Consistent marginals for the spin-(½, 1) Heisenberg two-leg ladder with single-ion anisotropy

Each cell n ∈ ℤ has spins aₙ and bₙ of lengths ½ and 1 (ħ = 1), and

H = Σₙ [aₙ·aₙ₊₁ + bₙ·bₙ₊₁ + 2 aₙ·bₙ + (bᶻₙ)²].

Bound the ground-state energy per cell, e, by requiring a cluster's density matrix to look translation invariant.

Gaps and percentages come from the printed, rounded numbers, unless stated otherwise.

On the consecutive sites b₁, a₂, b₂, a₃, b₃ (written b₁…b₃), sharing each term equally among its copies gives

K = a₂·a₃ + (1/2) (b₁·b₂ + b₂·b₃) + a₂·b₂ + a₃·b₃ + (1/3) [(bᶻ₁)² + (bᶻ₂)² + (bᶻ₃)²],

whose translates add up to H. The lowest sectors of K begin at −2.860 for total Sᶻ = 0 (26 states), −2.646 for ±1 (22) and −1.537 for ±2 (13). So e ≥ −2.860 (bounds are verified and rounded outwards). Averaged over translations, the true state has the same reduced density matrix (marginal) on b₁a₂b₂ and b₂a₃b₃, and minimizing ⟨K⟩ under that condition raises the bound to −2.693. To see what matters, each row below requires one more operator to have the same mean on all its copies in the cluster. Each was picked for its gain and simplicity, from up to 13 tried at that step.

operator | copies' means in the previous optimal density matrix | e ≥ | part of the full gain so far | lost if only this row is dropped (from unrounded values)
(bᶻₙ)² | 0.25, 0.55, 0.51 | −2.761 | 59% | 42%
aₙ·bₙ | −0.759, −0.838 | −2.744 | 69% | 12%
bᶻₙaᶻₙ₊₁ | 0.012, 0.069 | −2.732 | 77% | 8%
bˣₙaˣₙ₊₁(bᶻₙ₊₁)² + bʸₙaʸₙ₊₁(bᶻₙ₊₁)² | 0.118, 0.152 | −2.720 | 84% | 8%
(bᶻₙ)²aᶻₙ₊₁bᶻₙ₊₁ | −0.104, −0.119 | −2.714 | 87% | 3%
(bᶻₙ)²(bᶻₙ₊₁)² | 0.292, 0.274 | −2.711 | 89% | 2%
bˣₙaˣₙ₊₁ + bʸₙaʸₙ₊₁ | 0.381, 0.403 | −2.709 | 90% | 2%

The multipliers of these conditions add terms that cancel between translates. Rounded, they give the certificate

K′ = a₂·a₃ + 0.5 b₁·b₂ + 0.5 b₂·b₃ + 1.58 a₂·b₂ + 0.42 a₃·b₃ − 0.1 (bᶻ₁)² + 1.16 (bᶻ₂)² − 0.06 (bᶻ₃)² − 0.68 bᶻ₁aᶻ₂ + 0.68 bᶻ₂aᶻ₃ − 0.58 [bˣ₁aˣ₂(bᶻ₂)² + bʸ₁aʸ₂(bᶻ₂)²] + 0.58 [bˣ₂aˣ₃(bᶻ₃)² + bʸ₂aʸ₃(bᶻ₃)²] + 0.8 (bᶻ₁)²aᶻ₂bᶻ₂ − 0.8 (bᶻ₂)²aᶻ₃bᶻ₃ + 0.38 (bᶻ₁)²(bᶻ₂)² − 0.38 (bᶻ₂)²(bᶻ₃)² − 0.24 (bˣ₁aˣ₂ + bʸ₁aʸ₂) + 0.24 (bˣ₂aˣ₃ + bʸ₂aʸ₃).

The lowest sectors of K′ begin at −2.709 for total Sᶻ = 0, −2.706 for ±1 and −2.7162 for ±2. So e ≥ −2.717. The last row's −2.709 uses the multipliers before rounding, and the full −2.693 uses all the conditions, in separate certificates.

Matrix-product states of bond dimension χ give e ≤ −2.379 (χ = 2), −2.510 (χ = 4), −2.537 (χ = 8), −2.541 (χ = 16) and −2.542 (χ = 32). The best product state found has −1.792, so the correlation energy is about 0.750. The table's three lower bounds impose no condition, equal means for the terms of H, and equal marginals. The gap from the third to −2.542 is given relative to the correlation energy.

best cluster tried of each length | states | no condition | terms of H | marginals | gap | time
a₁…b₂ | 36 | −3.136 | −3.136 | −3.136 | 79% | 0.06 s
b₁…b₃ | 108 | −2.860 | −2.742 | −2.693 | 20% | 0.1 s
b₁…a₄ | 216 | −2.768 | −2.699 | −2.667 | 17% | 0.2 s
a₁…a₄ | 432 | −2.727 | −2.678 | −2.640 | 13% | 0.5 s

Hence −2.640 ≤ e ≤ −2.542. The lower bound comes from the marginals on a₁…a₄, by a separate certificate that is not printed. On a₁…a₄, operators outside H close 28% of the gap left at −2.678.

uncertified mean (a selection) | optimum on 5 spins | on 7 | trial state
aₙ·aₙ₊₁ | −0.318 | −0.271 | −0.255
bₙ·bₙ₊₁ | −1.239 | −1.194 | −1.115
aₙ·bₙ | −0.828 | −0.853 | −0.847
(bᶻₙ)² | 0.521 | 0.532 | 0.523
bᶻₙaᶻₙ₊₁ | 0.062 | 0.064 | 0.055
bˣₙaˣₙ₊₁(bᶻₙ₊₁)² + bʸₙaʸₙ₊₁(bᶻₙ₊₁)² | 0.128 | 0.126 | 0.128
(bᶻₙ)²aᶻₙ₊₁bᶻₙ₊₁ | −0.125 | −0.131 | −0.121
(bᶻₙ)²(bᶻₙ₊₁)² | 0.307 | 0.315 | 0.296

The optimum has entropy 1.53 bits on b₁…b₃ but 1.98 on b₁a₂b₂, a drop that no translation-invariant state can have. On a₁…a₄ the drop is 0.48 bits.

With coefficient g on O = (bᶻₙ)², equal marginals within a₁…a₄ and freshly optimized trial states with χ ≤ 16 give:

g | e ≥ | e ≤ | product state | gap | ⟨O⟩ at the optimum | in the trial state
0.25 | −3.076 | −2.969 | −2.128 | 13% | 0.632 | 0.623
0.5 | −2.922 | −2.818 | −2.010 | 13% | 0.598 | 0.587
1 | −2.640 | −2.541 | −1.792 | 13% | 0.532 | 0.522
1.5 | −2.389 | −2.294 | −1.593 | 14% | 0.470 | 0.466
2 | −2.168 | −2.075 | −1.415 | 14% | 0.415 | 0.413